At which order in the interaction does each density-matrix bound fail? The H₈²⁺ ladder at 1.3 Å, (6e, 8o)

The 8 protons form a 2 × 4 square grid, numbered row by row, with the spacing 1.3 Å. H is the Coulomb Hamiltonian of 6 electrons in the 8 active orbitals of a ¹Ag CASSCF/cc-pVDZ solution. The orbitals listed are the canonical Hartree–Fock orbitals of this H. This finite model is defined by its integrals in double precision, and its lower bounds say nothing about the continuum.

Orbitals (D2h labels; main atomic weights):
1 (ag): σ; H2/H3/H6/H7 1s 68%, H1/H4/H5/H8 1s 30%
2 (b₁u): σ; H1/H4/H5/H8 1s 66%, H2/H3/H6/H7 1s 33%
3 (b₂u): σ; H2/H3/H6/H7 1s 77%, H1/H4/H5/H8 1s 23%
4 (ag): mixed; H1/H4/H5/H8 1s 67%, H2/H3/H6/H7 1s 31%
5 (b₃g): mixed; H1/H4/H5/H8 1s 65%, H2/H3/H6/H7 1s 33%
6 (b₁u): σ*; H2/H3/H6/H7 1s 65%, H1/H4/H5/H8 1s 33%
7 (b₂u): σ*; H1/H4/H5/H8 1s 73%, H2/H3/H6/H7 1s 22%
8 (b₃g): σ*; H2/H3/H6/H7 1s 66%, H1/H4/H5/H8 1s 34%

The determinant Φ with occupations |22200000⟩ lies at −3.0841 hartree. E is H's lowest singlet eigenvalue, in millihartree (mEh) from there, and −E will be called the correlation energy. Now let F be Φ's Fock operator and H(λ) = F + λ(H − F), with integrals again in double precision. E(λ) is its lowest singlet eigenvalue minus ⟨Φ|H(λ)|Φ⟩. How do the lower bounds on E(λ)/λ² depend on λ?

Energy bounds are rounded outwards (lower ones down, upper ones up). The gaps and percentages that follow come from the printed numbers.

⟨H⟩ is linear in the one- and two-electron density matrices (the moments), so its minimum under conditions that every state obeys is a lower bound, here certified in interval arithmetic. The minimizing moments are called the optimum. With annihilators a, occupations n = a†a and their total N, ⟨B†B⟩ ≥ 0 for any linear combination B of monomials aa (D), a†a† (Q) or a†a (G). For aaa (T1) or a†aa (T2), the three-electron terms cancel in ⟨B†B + BB†⟩ ≥ 0. The moments are spin-invariant, and obey the sum rules ⟨X(N − 6)⟩ = ⟨XS_z⟩ = 0 for X = 1 or a†a.

The orbital energies are −1228, −1072, −855, −602, −481, −286, −198, 67 mEh. As λ → 0, E/λ² tends to the MP2 energy. In it, moving electrons i,j → a,b gives −c(x² + y² − xy)/Δ, with the repulsion integrals x = (i,a|j,b) and y = (i,b|j,a), the rise Δ in orbital energies, and c = 1, 2 or 4 orderings of the indices. The largest terms are:
2,3 → 4,5: (2,4|3,5) = 57 and (2,5|3,4) = 3, so −4×(57² + 3² − 57×3)/844 = −14.6
3,3 → 5,5: (3,5|3,5) = 96, so −96²/748 = −12.3
1,3 → 4,7: (1,4|3,7) = −67 and (1,7|3,4) = −38, so −4×(67² + 38² − 67×38)/1283 = −10.6
1,2 → 4,6: (1,4|2,6) = 65 and (1,6|2,4) = 34, so −4×(65² + 34² − 65×34)/1412 = −9.0
2,2 → 4,4: (2,4|2,4) = 83, so −83²/940 = −7.3
2,3 → 6,7: (2,6|3,7) = −56 and (2,7|3,6) = −18, so −4×(56² + 18² − 56×18)/1443 = −6.8
1,3 → 6,8: (1,6|3,8) = 56 and (1,8|3,6) = 39, so −4×(56² + 39² − 56×39)/1864 = −5.3
From unrounded integrals, all terms add up to −104.44 (uncertified).

Bounds on E/λ², from above by the numerically exact full-CI state Ψ, with each gap as a share of that correlation energy. Pauli caps each spin orbital at one electron, and – was not solved. At λ = 2, the lowest state is no longer one that resembles Φ.
λ | weight of Φ | upper | D+Pauli | DQ | DG | DQG | DQG+T1 | DQG+T1+T2
1/32 | 0.99991 | −105.47 | −27054 (25551%) | −373 (254%) | −124.94 (18%) | −121.88 (16%) | −112.90 (7.0%) | –
1/16 | 0.99962 | −106.53 | −13898 (12946%) | −373 (250%) | −126.24 (19%) | −123.15 (16%) | −113.98 (7.0%) | –
1/8 | 0.9984 | −108.7612 | −7312 (6623%) | −374 (244%) | −129.1 (19%) | −125.87 (16%) | −116.29 (6.9%) | −108.7695 (0.0076%)
1/4 | 0.9929 | −113.6374 | −4004 (3423%) | −377 (232%) | −135.4 (19%) | −132.00 (16%) | −121.64 (7.0%) | −113.6833 (0.040%)
1/2 | 0.9647 | −125.440 | −2349 (1773%) | −399 (218%) | −152.0 (21%) | −148.0 (18%) | −135.94 (8.4%) | −125.776 (0.27%)
1 | 0.501 | −169.84 | −1528 (800%) | −803 (373%) | −228.3 (34%) | −223.2 (31%) | −201.2 (18%) | −176.79 (4.1%)
2 | 0.002 | −297.56 | −947 (218%) | −871 (193%) | −330.7 (11%) | −330.5 (11%) | −320.2 (7.6%) | −305.70 (2.7%)
−1/2 | 0.9818 | −91.4135 | −2966 (3145%) | −413 (352%) | −110.37 (21%) | −107.92 (18%) | −100.47 (9.9%) | −91.5882 (0.19%)
−1 | 0.935 | −83.573 | −1823 (2081%) | −838 (903%) | −105.7 (26%) | −104.0 (24%) | −95.71 (15%) | −84.622 (1.3%)
seconds at λ = 1 | – | – | 0.04 | 0.05 | 0.07 | 0.08 | 0.2 | 1.7

If a gap in E goes as λᵖ, then doubling λ multiplies the gap in E/λ² by 2ᵖ⁻².
conditions | λ | p
D+Pauli | 1/32 to 1/16 | 2 + log₂(13791.47/26948.53) = 1.0
DQ | 1/32 to 1/16 | 2 + log₂(266.47/267.53) = 2.0
DG | 1/32 to 1/16 | 2 + log₂(19.71/19.47) = 2.0
DQG | 1/32 to 1/16 | 2 + log₂(16.62/16.41) = 2.0
DQG+T1 | 1/32 to 1/16 | 2 + log₂(7.45/7.43) = 2.0
DQG+T1+T2 | 1/8 to 1/4 | 2 + log₂(0.0459/0.0083) = 4.5
To judge by these couplings: D+Pauli fails already at first order; DQ, DG, DQG and DQG+T1 get the second-order (MP2) term wrong; DQG+T1+T2 has an error that falls much faster than λ².

An eigenvalue is the least value of a condition's mean square over B with coefficients of norm 1. These are uncertified, like the moments below (– if above −10⁻⁵).
λ | 1/8 | 1/4 | 1/2 | 1 | 2 | −1/2 | −1
G at the DQ optimum | −0.015 | −0.059 | −0.23 | −1.8 | −2.0 | −0.22 | −1.7
T1 at the DQG optimum | −0.00021 | −0.00090 | −0.0040 | −0.034 | −0.11 | −0.0025 | −0.010
T2 at the DQG optimum | −0.00027 | −0.0012 | −0.0059 | −0.053 | −0.15 | −0.0031 | −0.013

At λ = 1/4, the DQ optimum violates G, for example on orbitals 2, 3 [σ]. Take B₁ = a†₃↓a₂↓ and B₂ = a†₂↑a₃↑.
rounded mean of | Ψ | DQ
B₁†B₁ = n₂↓(1−n₃↓) = n₂↓ − n₂↓n₃↓ | 0.003 | 0.002
B₂†B₂ = (1−n₂↑)n₃↑ = n₃↑ − n₂↑n₃↑ | 0.002 | −0.001
B₁†B₂ = a†₂↓a₃↓a†₂↑a₃↑ = a†₂↑a†₂↓a₃↓a₃↑ | 0.001 | 0.007
The last column's −0.001 for B₂ is already impossible, and the cross term makes it worse. For B = B₁ − B₂, ⟨B†B⟩ = 0.002 − 0.001 − 2×0.007 = −0.013, against 0.003 in Ψ.

At λ = 1/4, the DQG optimum violates T1, for example on orbitals 2, 3 [σ] and 5 [mixed]. Take B₁ = a₅↑a₂↓a₂↑ and B₂ = a₅↑a₃↓a₃↑ (braces are anticommutators).
rounded mean of | Ψ | DQG
{B₁†, B₁} = n₂↑n₂↓n₅↑ + (1−n₂↑)(1−n₂↓)(1−n₅↑) = 1 − n₂↑ − n₂↓ − n₅↑ + n₂↑n₂↓ + n₂↑n₅↑ + n₂↓n₅↑ | 0.00211 | 0.00202
{B₂†, B₂} = n₃↑n₃↓n₅↑ + (1−n₃↑)(1−n₃↓)(1−n₅↑) | 0.00141 | 0.00053
{B₁†, B₂} = [n₅↑ + (1−n₅↑)]a†₂↑a†₂↓a₃↓a₃↑ = a†₂↑a†₂↓a₃↓a₃↑ | 0.00139 | 0.00160
In the last column the cross term's size exceeds the Cauchy–Schwarz limit √(0.00202×0.00053) = 0.00103. For B = B₁ − B₂, ⟨B†B + BB†⟩ = 0.00202 + 0.00053 − 2×0.00160 = −0.00065, against 0.00074 in Ψ.

At λ = 1/4, the DQG optimum violates T2, for example on orbitals 2, 3 [σ] and 4, 5 [mixed]. Take B₁ = a†₅↓a₅↑a₂↑ and B₂ = a†₄↓a₅↑a₃↑.
rounded mean of | Ψ | DQG
{B₁†, B₁} = n₂↑n₅↑(1−n₅↓) + (1−n₂↑)(1−n₅↑)n₅↓ = n₅↓ + n₂↑n₅↑ − n₂↑n₅↓ − n₅↑n₅↓ | 0.0008 | 0.0008
{B₂†, B₂} = n₃↑(1−n₄↓)n₅↑ + (1−n₃↑)n₄↓(1−n₅↑) | 0.0013 | 0.0005
{B₁†, B₂} = −[n₅↑ + (1−n₅↑)]a†₂↑a†₄↓a₅↓a₃↑ = −a†₂↑a†₄↓a₅↓a₃↑ | 0.0009 | 0.0011
In the last column the cross term's size exceeds the Cauchy–Schwarz limit √(0.0008×0.0005) = 0.0006. For B = B₁ − B₂, ⟨B†B + BB†⟩ = 0.0008 + 0.0005 − 2×0.0011 = −0.0009, against 0.0003 in Ψ.

At λ = 2, the DQ optimum violates G, for example on orbitals 1, 2 [σ]. Take B₁ = a†₂↑a₁↓ and B₂ = a†₁↑a₂↓.
rounded mean of | Ψ | DQ
B₁†B₁ = n₁↓(1−n₂↑) = n₁↓ − n₁↓n₂↑ | 0.478 | 0.009
B₂†B₂ = (1−n₁↑)n₂↓ = n₂↓ − n₁↑n₂↓ | 0.301 | 0.009
B₁†B₂ = a†₁↓a₂↑a†₁↑a₂↓ = −a†₁↑a†₁↓a₂↓a₂↑ | 0.243 | 0.850
In the last column the cross term's size exceeds the Cauchy–Schwarz limit √(0.009×0.009) = 0.009. For B = B₁ − B₂, ⟨B†B⟩ = 0.009 + 0.009 − 2×0.850 = −1.682, against 0.293 in Ψ.

At λ = −1, the DG optimum violates Q, for example on orbitals 2, 3 [σ] and 4, 5 [mixed]. Take B₁ = a†₅↑a†₅↓, B₂ = a†₄↑a†₄↓, B₃ = a†₃↑a†₃↓ and B₄ = a†₂↑a†₂↓.
rounded mean of | Ψ | DG
B₁†B₁ = (1−n₅↑)(1−n₅↓) = 1 − n₅↑ − n₅↓ + n₅↑n₅↓ | 0.9675 | 0.9595
B₂†B₂ = (1−n₄↑)(1−n₄↓) = 1 − n₄↑ − n₄↓ + n₄↑n₄↓ | 0.9672 | 0.9591
B₃†B₃ = (1−n₃↑)(1−n₃↓) = 1 − n₃↑ − n₃↓ + n₃↑n₃↓ | 0.0192 | 0.0214
B₄†B₄ = (1−n₂↑)(1−n₂↓) = 1 − n₂↑ − n₂↓ + n₂↑n₂↓ | 0.0119 | 0.0162
B₁†B₂ = a₅↓a₅↑a†₄↑a†₄↓ = a†₄↑a†₄↓a₅↓a₅↑ | 0.0100 | 0.0129
B₁†B₃ = a₅↓a₅↑a†₃↑a†₃↓ = a†₃↑a†₃↓a₅↓a₅↑ | 0.1078 | 0.1251
B₁†B₄ = a₅↓a₅↑a†₂↑a†₂↓ = a†₂↑a†₂↓a₅↓a₅↑ | 0.0508 | 0.0693
B₂†B₃ = a₄↓a₄↑a†₃↑a†₃↓ = a†₃↑a†₃↓a₄↓a₄↑ | 0.0405 | 0.0284
B₂†B₄ = a₄↓a₄↑a†₂↑a†₂↓ = a†₂↑a†₂↓a₄↓a₄↑ | 0.0755 | 0.0874
B₃†B₄ = a₃↓a₃↑a†₂↑a†₂↓ = a†₂↑a†₂↓a₃↓a₃↑ | 0.0113 | 0.0034
For B = 2B₁ + B₂ − 8B₃ − 9B₄, the last column gives ⟨B†B⟩ = 4×0.9595 + 0.9591 + 64×0.0214 + 81×0.0162 + 4×0.0129 − 32×0.1251 − 36×0.0693 − 16×0.0284 − 18×0.0874 + 144×0.0034 = −0.5055, against 1.4117 in Ψ.

The DQ gap is 11 times the DG gap with repulsion (λ = 1), and 34 times it with attraction (λ = −1).